Bounds on the inversion barrier of SiH₂Cl⁻

SiH₂Cl⁻ has the mirror plane yz, with z pointing from Si to Cl and the SiH₂ bisector tilted by ω from −z towards +y. The geometries, and the symmetries whose lowest states are wanted, are (each labelled in its own group):
ω | Si–H | Si–Cl | ∠HSiH | state | configuration
0° | 1.47 Å | 2.18 Å | 129° | ¹A₁ in C₂v | 7a₁² 8a₁² 3b₁² 9a₁² 3b₂² 4b₁² 4b₂²
20° | 1.49 Å | 2.19 Å | 120° | ¹A′ in Cs | 9a′² 10a′² 11a′² 3a″² 12a′² 4a″² 13a′²
81° | 1.56 Å | 2.28 Å | 91° | ¹A′ in Cs | 9a′² 10a′² 11a′² 3a″² 12a′² 4a″² 13a′²

At each geometry Ĥ is the Coulomb Hamiltonian of 14 electrons (20 more are frozen) in 10 orbitals: the highest occupied orbitals of restricted Hartree–Fock in aug-cc-pVDZ, and the virtual combinations that complete the STO-3G space by largest overlap. Its rounded integrals define a finite-basis problem, not the continuum one. Bound the energy differences, in mEh, from k Lanczos steps on each Hartree–Fock (HF) determinant. Bounds are rounded outwards. Widths are taken from the printed bounds; other table entries, intermediate steps and diagnostics use unrounded values.

As exceptions, Ritz differences, bounds on differences and percentages based on them come from bounds that are already rounded. The percentage after “at least” is rounded down.

Count each spectrum from its own HF energy (−749.639 Eh at 81°), so that the first Lanczos element is a₁ = 0. Later diagonal elements are a_k, and off-diagonal ones b_k. β is the second level rounded down, proved by an untimed Cholesky factorization of the whole matrix with its lowest state lifted. Percentages are the largest uncertified weights of excitations.
ω | HF energy | states | second level | β | largest part of b₁² | b₁ | a₂ | b₂
0° | 76.30272 | 1338 | 88% 4b₂² → 10a₁² | 358 | 13% 8a₁ 3b₁ → 10a₁ 5b₁ | 216.39 | 1334.71 | 446.32
20° | 67.66215 | 2528 | 96% 13a′ → 14a′ | 140 | 11% 10a′ 3a″ → 14a′ 5a″ | 216.05 | 1314.81 | 445.63
81° | 0 | 2528 | 94% 13a′ → 14a′ | 260 | 7.5% 10a′² → 15a′² | 207.30 | 1289.78 | 419.65

The lowest Ritz value U is an upper bound, and Temple's U − σ²/(β − U) a lower one. Lehmann's, the best from the same moments, is the lowest level after adding the diagonal element that makes β an eigenvalue. Take k = 2. At 81°, U = 1289.78/2 − √(1289.78²/4 + 207.30²) ≈ −32.50, with the residual σ = 419.65×32.50/√(207.30² + 32.50²) = 65.00, so Temple gives −32.50 − 65.00²/292.50 ≈ −47.0. Lehmann's extra element is 260 + 419.65²/(1289.78 − 260 + 207.30²/260) = 407.4, which gives −45.5. At 0°, U = 1334.71/2 − √(1334.71²/4 + 216.39²) ≈ −34.21, with the residual σ = 446.32×34.21/√(216.39² + 34.21²) = 69.69, so Temple gives −34.21 − 69.69²/392.21 ≈ −46.6. Lehmann's extra element is 358 + 446.32²/(1334.71 − 358 + 216.39²/358) = 537.9, which gives −45.2.

To enclose the difference between 0° and 81° (uncertified, 74.00), start from that of the HF energies, add a bound on the first one's correlation energy, and subtract the opposite bound on the second's. The correlation energies shown use Lehmann's bound:
k | ms | correlation, 81° | correlation, 0° | Ritz difference (no bound) | Temple | Lehmann | width/difference
1 | 8 | [−165.3, 0] | [−130.8, 0] | 76.3 | [−54.5, 241.7] | [−54.5, 241.7] | 4.0
2 | 16 | [−45.5, −32.4] | [−45.2, −34.2] | 74.5 | [62.1, 89.2] | [63.5, 87.7] | 0.33
3 | 30 | [−36.7, −34.6] | [−38.6, −36.6] | 74.30 | [71.8, 76.9] | [72.3, 76.5] | 0.057
4 | 43 | [−35.53, −34.96] | [−37.71, −37.14] | 74.12 | [73.19, 74.99] | [73.55, 74.70] | 0.016
6 | 69 | [−35.167, −35.098] | [−37.456, −37.372] | 74.03 | [73.826, 74.153] | [73.944, 74.098] | 0.0021

Against the uncertified −35.119 and −37.425, the printed upper bounds at k = 4 are off by 0.159 and 0.285, which cancel to 0.126 in their difference. In the enclosure they add, along with Lehmann's 0.411 and 0.285, to 1.14 before its own rounding. The first row to prove that 0° lies above 81° is k = 2. Correlation within this space lowers the difference by at least 2.8%.

ω | largest weights (uncertified) | correlation, k = 6 | above 81° | kJ/mol | CCSD(T), kJ/mol
0° | 97% RHF | [−37.456, −37.372] | [73.944, 74.098] | [194.13, 194.55] | 178.2
20° | 97% RHF | [−38.01, −37.78] | [64.750, 65.050] | [170.00, 170.79] | 160.7
81° | 97% RHF | [−35.167, −35.098] | 0 | 0 | 0

No other symmetry of the same spin in this space falls below these bounds. So in this model any path from 81° through the 0° geometry climbs at least 194.13 kJ/mol; other paths are not bounded. The last column, uncertified, correlates the valence electrons in all of aug-cc-pVDZ. It puts 0° 8.3% below the middle of its interval, an effect of the small space that the bounds do not cover.